24 + 6 unequal charges on the sphere S² with the inverse-cube repulsion 1/r³

30 classical particles lie on the unit sphere in ℝ³: 24 of kind A with charge q = 1 and 6 of kind B with charge q = 3. A pair at chord distance r has the energy qq′ times 1/r³. Enclose the lowest total energy E₀.

Bounds are rounded outwards (lower ones down, upper ones up). Unless stated otherwise, gaps come from the printed bounds.

With t = x·y = 1 − r²/2, two unit charges have f(t) = 1/(2 − 2t)^(3/2). The zonal polynomials of S² are P₁ = t, P₂ = (3t² − 1)/2, P₃ = (5t³ − 3t)/2, P₄ = (35t⁴ − 30t² + 3)/8, … By the addition theorem, Σ_ij z_i z_j P_k(t_ij) ≥ 0 for any weights z.

First take z = q. Then any h = Σ c_k P_k ≤ f with c₁, c₂, … ≥ 0 gives E₀ ≥ [1764c₀ − 78h(1)]/2, as Σq = 42 and Σq² = 78. That is the Delsarte–Yudin problem for M = 294/13 ≈ 22.615 equal particles. If their low multipoles vanished, a particle's partners would have Σ t^j = M⟨t^j⟩ − 1, with the uniform average ⟨t^j⟩, that is −1, 6.5385, −1, 3.5231, −1, 2.2308, … The best h of degree m touches f at the nodes t of their Gauss or Radau rule, with weights w, and proves 39 Σ w f. The table skips some m, and uses the unrounded t and w.
m | t (w) | f(t) | lower bound
1 | −0.046 (21.62) | 0.3304 | 278
2 | −1 (5.37), 0.269 (16.25) | 0.1250, 0.5653 | 384
3 | −0.602 (10.66), 0.494 (10.95) | 0.1744, 0.9834 | 492
4 | −1 (2.34), −0.337 (10.84), 0.593 (8.43) | 0.1250, 0.2286, 1.361 | 555
5 | −0.795 (5.73), −0.084 (9.3), 0.659 (6.58) | 0.1471, 0.3132, 1.772 | 601.4
7 | −0.903 (2.81), −0.503 (6.05), 0.108 (7.28), 0.694 (5.47) | 0.1347, 0.1919, 0.4193, 2.088 | 624.6

A single h touches f at the same t for all pairs, whatever their charges. Instead give pairs of the kinds a and b their own h_ab = c_ab + Σ G_k[a, b] P_k ≤ f. If the matrices G_k are positive semidefinite, each multipole term T_k = ½ Σ_ij q_i q_j G_k[a_i, a_j] P_k(t_ij) is nonnegative, and E is a constant plus Σ_pairs qq′(f − h_ab) + Σ T_k. A certificate of degree 4, checked in interval arithmetic, is
h_AA = 0.902 + 1.89 P₁ + 1.82 P₂ + 1.36 P₃ + 0.65 P₄
h_AB = 0.851 + 1.58 P₁ + 1.4 P₂ + 0.9 P₃ + 0.35 P₄
h_BB = 0.783 + 1.33 P₁ + 1.08 P₂ + 0.6 P₃ + 0.19 P₄
The G_k pass an exact positivity test, with determinants 0.017, 0.0056, 0.0060, 0.0010. The constant is qq′c_ab for each pair, less ½q² Σ_k G_k[a, a] for each particle:
E₀ ≥ 276 × 0.902 + 432 × 0.851 + 135 × 0.783 − 12 × 5.72 − 27 × 3.2 = 567.249.

Semidefinite programs give the best certificates. The middle columns are the dual optimum's nearest shell with at least 0.05 partners, as t (partners), and are uncertified.
degree | A around A | A around B | B around B | lower bound | seconds
1 | −0.006 (23) | −0.054 (24) | −0.104 (5) | 279 | 0.07
2 | 0.322 (16.64) | 0.258 (19.08) | 0.187 (3.37) | 386 | 0.1
4 | 0.662 (9.19) | 0.578 (8.8) | 0.475 (2.39) | 569 | 0.2
6 | 0.775 (5.38) | 0.672 (6.76) | 0.529 (1.5) | 658.3 | 0.2
9 | 0.805 (3.66) | 0.71 (7.06) | 0.083 (3.25) | 686.05 | 0.4
15 | 0.806 (3.61) | 0.715 (6.82) | 0.097 (2.93) | 687.60 | 0.8
24 | 0.806 (3.6) | 0.715 (6.81) | 0.087 (2.76) | 687.65 | 1.4

The best of 800 numerical descents (point group C2) has its nearest pairs in these ranges (up to four in a row).
pairs | t (partners) | energy of all such pairs
A around A | 0.83 to 0.78 (3.5), 0.51 to 0.25 (5.08), 0.15 to −0.56 (10), −0.68 to −0.87 (3.58) | 266.39
A around B | 0.75 to 0.63 (7), 0.36 to 0.23 (4.67), 0.09 (0.33), −0.18 (0.33) | 381.57
B around B | 0.16 to 0.14 (2.33), −0.15 to −0.16 (1.33), −0.53 (0.33), −0.89 (0.67) | 44.12
So 687.65 ≤ E₀ ≤ 692.08. Relative to the upper bound, the gap is 9.8% with a single h of degree 7, and with matrices 60% at degree 1, 44% at 2, 18% at 4, 4.9% at 6, 0.87% at 9, 0.65% at 15 and 0.64% at 24.

From unrounded values, the last gap comes from f − h on AB pairs (27%), f − h on AA pairs (16%), T₁₀ (8%), T₈ (8%) and other terms, each no larger (41% in all). In the degree-24 certificate, the top eigenvectors of G₁, G₂, …, times the charges, weight a B 2.2, 1.97, 1.72, 1.43, 1.11, 0.73, 0.28, −0.32 times as much as an A, against the charge ratio 3.